Ising model on the lattice of A15 chains, with J₁, J₂, J₃, Y and h

The infinite lattice of A15 chains has sites (0,2,−1), (2,−1,0), (2,1,0), (0,2,1), (−1,0,2), (1,0,2), repeated with periods (4,0,0), (0,4,0) and (0,0,4), with metric R² = x² + y² + z². Each site has a spin σ = ±1, and H = Σ J σᵢσⱼ + Σ Y σᵢσⱼσₖσₗ − Σ h σᵢ, counting each pair once, with couplings labelled by symmetry class. Y acts on every image of the tetrahedron (2,−1,0), (2,1,0), (1,0,2), (3,0,2) (1 per site).

class | R² | example | pairs per site
1 | 4 | (2,−1,0) to (2,1,0) | 1
2 | 6 | (2,1,0) to (0,2,1) | 4
3 | 14 | (−2,1,0) to (1,0,2) | 8

Bound the ground-state energy per site, E₀, for (J₁, J₂, J₃, Y, h) = (3, −1, 1, 1, 12), (6, −2, 2, 1, 27) and (3, 1, 1, 1, 13).

With spatial averages M = ⟨σ⟩, C = ⟨σᵢσⱼ⟩ and U = ⟨σᵢσⱼσₖσₗ⟩, the energy per site is E = J₁C₁ + 4J₂C₂ + 8J₃C₃ + YU − hM. An inequality that holds in every state of a small cluster can be averaged over all the cluster's symmetry images. That makes it a linear constraint on these moments in any configuration, periodic or not. Below, a, b, c, … are the values on a cluster's sites, in order, and brackets give the classes of their pairs. Each step adds a constraint that the last optimum violates, and minimizes E again. The steps were picked from a wider search, with the final certificate known.

For (3, −1, 1, 1, 12), E = −12M + 3C₁ − 4C₂ + 8C₃ + U. Term by term, E ≥ −28 at the moments (M, C₁, C₂, C₃, U) = (1, −1, 1, −1, −1).
On the pair a (−2,1,0), b (1,0,2) [in class 3], L₁ = ⟨(1−a)(1−b)⟩ = 1 − 2M + C₃ ≥ 0. It was −2 at the last optimum; now linear programming gives E ≥ −16 at (0, −1, 1, −1, −1).
On the triangle a (−2,1,0), b (0,2,1), c (1,0,2) [ab, bc in class 2; ac in 3], ⟨(a−b+c)²⟩ = 3 − 4C₂ + 2C₃ ≥ 1, as the sum is odd, so L₂ = 1 − 2C₂ + C₃ ≥ 0. It was −2; now E ≥ −12 at (1, −1, 1, 1, −1).
On (2,−1,0), (2,1,0) [in class 1], L₃ = ⟨(1−a)(1−b)⟩ = 1 − 2M + C₁ ≥ 0. It was −2, but (0, −1, 0, −1, −1) still reaches −12.
On (0,2,−1), (−2,−1,0), (1,0,2) [all pairs in class 3], (a+b+c)² ≥ 1 gives L₄ = 1 + 3C₃ ≥ 0. It was −2; now E ≥ −10 at (1/3, −1/3, 1/3, −1/3, −1).
On the tetrahedron a (−1,0,−2), b (2,−1,0), c (2,1,0), d (0,2,1) [bc in 1; cd in 2; ab, ac, ad, bd in 3], ⟨(a+b+c+d−1)²⟩ = 5 − 8M + 2C₁ + 2C₂ + 8C₃ ≥ 1, so L₅ = 2 − 4M + C₁ + C₂ + 4C₃ ≥ 0. It was −2/3; now E ≥ −66/7 at (3/7, −1/7, 3/7, −1/7, −1).
On the tetrahedron a (2,−1,0), b (2,1,0), c (1,0,2), d (3,0,2) [ab, cd in 1; ac, ad, bc, bd in 2; abcd in U], ⟨(1−a)(1−b)(1+c)(1+d) + (1+a)(1+b)(1−c)(1−d)⟩ = 2 + 4C₁ − 8C₂ + 2U, so L₆ = 1 + 2C₁ − 4C₂ + U ≥ 0. It was −2; now E ≥ −52/7 at (3/7, −1/7, 3/7, −1/7, 1).
On a (−1,0,−2), b (1,0,−2), c (−2,−1,0), d (2,−1,0), e (−2,1,0), f (2,1,0), g (−1,0,2), k (1,0,2), add these lines, whose means follow the arrows:
  −2(a + b + c + d + e + f + g + k) → −16M
  2(ce + df) → 4C₁
  −(ac + ae + bd + bf + cg + dk + eg + fk) → −8C₂
  2(ad + af + bc + be + ck + dg + ek + fg) → 16C₃
  2(ag + bk) − 2(cd + ef) → 0, in a further class 4, with R² = 16
Over 2⁸ states the least sum is −12, so L₇ = 3 − 4M + C₁ − 2C₂ + 4C₃ ≥ 0. It was −2/7; now E ≥ −22/3 at (4/9, −1/9, 1/3, −1/9, 5/9).
The certificate is E + 22/3 = 4L₁ + (2/3)L₅ + L₆ + (1/3)L₇, in which no term is negative. From above, a search of periodic cells suggests σ = −1 only where y + z ≡ 1, 3 mod 8 (12-site cell). Per cell 4 of 12, 16 of 48 and 64 of 96 pairs are antiparallel, and the moments are (1/3, 1/3, 1/3, −1/3, −1/3), so E₀ = −22/3.
Relative to the ordering energy (a uniformly random configuration’s energy minus this one’s), 22/3, the gap went 282%, 118%, 64%, 64%, 36%, 29%, 1.3%, 0, and dropping one constraint reopens it to 36% (L₁), 9.1% (L₅), 23% (L₆) or 1.3% (L₇). The simpler choice of σ = −1 only where y ≡ 3 mod 4 (6-site cell) has moments (2/3, 1/3, 1/3, 1/3, −1/3), so the certificate's nonzero terms are L₅ = 4/3 and L₇ = 4/3, and it lies (2/3)·(4/3) + (1/3)·(4/3) = 4/3 above the lower bound.

For (6, −2, 2, 1, 27), E = −27M + 6C₁ − 8C₂ + 16C₃ + U. With L₁ to L₇, E ≥ −149/9 at (4/9, −1/9, 1/3, −1/9, 5/9).
On the sites of L₇, add:
  −6(c + d + e + f) − 12(a + b + g + k) → −72M
  6(ce + df) + 2(ab + gk) → 16C₁
  −3(ac + ae + bd + bf + cg + dk + eg + fk) → −24C₂
  8(ad + af + bc + be + ck + dg + ek + fg) → 64C₃
  8(ag + bk) − 8(cd + ef) → 0, in class 4
  2(ak + bg) − 2(cf + de) → 0, in a further class 5, with R² = 20
Over 2⁸ states the least sum is −48, so L₈ = 6 − 9M + 2C₁ − 3C₂ + 8C₃ ≥ 0. It was −1/9; now E ≥ −33/2 at (1/2, 0, 1/2, 0, 1).
The certificate is E + 33/2 = 7L₁ + (7/4)L₃ + L₆ + (5/4)L₇ + (1/2)L₈. Take σ = −1 only at (−2,1,0), (2,3,0), (0,2,1), (−1,0,2), (1,4,2), (0,−2,3), with periods (4,4,4), (4,−4,4), (−4,4,4) (24-site cell). Per cell 12 of 24, 24 of 96 and 96 of 192 pairs are antiparallel, which matches the optimum, so E₀ = −33/2.
Relative to the ordering energy, 33/2, the gap went 0.34%, 0, and dropping one constraint reopens it to 27% (L₁), 4.5% (L₃), 12% (L₆) or 0.34% (L₈). Dropping just L₇ costs nothing. For general couplings the multipliers are h − 2J₁ − 4J₂ − 8J₃ on L₁, (2J₁ − 4J₂ − 16J₃ − 8Y + h)/4 on L₃, Y on L₆, (3h − 6J₁ − 44J₂ − 48J₃ − 32Y)/4 on L₇ and (2J₁ + 12J₂ + 16J₃ + 8Y − h)/2 on L₈. Varying Y alone, the proof holds for 7/8 ≤ Y ≤ 37/32.

For (3, 1, 1, 1, 13), E = −13M + 3C₁ + 4C₂ + 8C₃ + U. With L₁ to L₈, E ≥ −10 at (2/3, 1/3, −1, 1/3, −1).
On a (0,2,−1), b (2,−1,0), c (2,1,0), d (2,3,0), e (0,2,1), f (−1,0,2), g (1,0,2), k (3,0,2), l (0,2,3), add:
  −5(a + b + d + f + k + l) − 6(c + e + g) → −48M
  2(ae + bc + cd + el + fg + gk) → 12C₁
  2(ac + bg + ce + cg + ck + de + ef + eg + gl) → 18C₂
  3(ab + af + bf + dk + dl + kl) + 2(ag + be + cf + cl + dg + ek) → 30C₃
  acde + bcgk + efgl → 3U
Over 2⁹ states the least sum is −21, so L₉ = 7 − 16M + 4C₁ + 6C₂ + 10C₃ + U ≥ 0. It was −6; now E ≥ −67/11 at (4/11, 4/11, 2/11, −3/11, −1).
On the sites of L₉, add:
  −(a + b + d + f + k + l) → −6M
  ab + af + bf + dk + dl + kl → 6C₃
  acde + bcgk + efgl → 3U
Over 2⁹ states the least sum is −5, so L₁₀ = 5 − 6M + 6C₃ + 3U ≥ 0. It was −20/11; now E ≥ −235/39 at (23/39, 7/39, 5/39, 7/39, −11/13).
On the sites of L₉, add:
  −10(c + e + g) − 11(a + b + d + f + k + l) → −96M
  3(ae + bc + cd + el + fg + gk) → 18C₁
  3(ac + bg + ck + de + ef + gl) + 2(ce + cg + eg) → 24C₂
  6(ab + af + bf + dk + dl + kl) + 3(ag + be + cf + cl + dg + ek) → 54C₃
  2(acde + bcgk + efgl) → 6U
Over 2⁹ states the least sum is −42, so L₁₁ = 7 − 16M + 3C₁ + 4C₂ + 9C₃ + U ≥ 0. It was −8/13; now E ≥ −1039/177 at (53/177, 1/59, 19/177, −41/177, −107/177).
On the sites of L₉, add:
  −2(a + b + c + d + e + f + g + k + l) → −18M
  ae + bc + cd + el + fg + gk → 6C₁
  ac + bg + ce + cg + ck + de + ef + eg + gl → 9C₂
  2(ab + af + bf + dk + dl + kl) + ag + be + cf + cl + dg + ek → 18C₃
  acde + bcgk + efgl → 3U
Over 2⁹ states the least sum is −10, so L₁₂ = 10 − 18M + 6C₁ + 9C₂ + 18C₃ + 3U ≥ 0. It was −18/59; now E ≥ −88/15 at (1/3, 0, 1/15, −2/15, −11/15).
The certificate is E + 88/15 = (1/20)L₆ + (29/60)L₉ + (2/45)L₁₀ + (3/10)L₁₁ + (1/90)L₁₂. Take σ = −1 only at (2,1,−4), (0,−2,−1), (2,1,0), (2,3,0), (0,2,1), (0,−2,3), (2,−1,4), (0,2,5), with periods (4,0,0), (0,8,0), (0,4,8) (24-site cell). Per cell 10 of 24, 48 of 96 and 112 of 192 pairs are antiparallel, and the moments are (1/3, 1/6, 0, −1/6, −2/3), so −88/15 ≤ E₀ ≤ −35/6. The gap, (1/20)·(2/3) = 1/30, comes from L₆ = 2/3. The search did not close it.
Relative to the ordering energy, 35/6, the gap went 71%, 4.4%, 3.3%, 0.63%, 0.57%, and dropping one constraint widens it to 1.7% (L₆), 8.8% (L₉), 0.89% (L₁₀), 3.3% (L₁₁) or 0.63% (L₁₂). The simpler choice of σ = −1 only where x + y ≡ 1 mod 4 (6-site cell) has moments (1/3, −1/3, 0, 0, −1/3), so the certificate's nonzero terms are L₁₀ = 2, L₁₁ = 1/3 and L₁₂ = 1, and it lies (2/45)·2 + (3/10)·(1/3) + (1/90)·1 = 1/5 above the lower bound.

The searches whose results were kept took 2 s.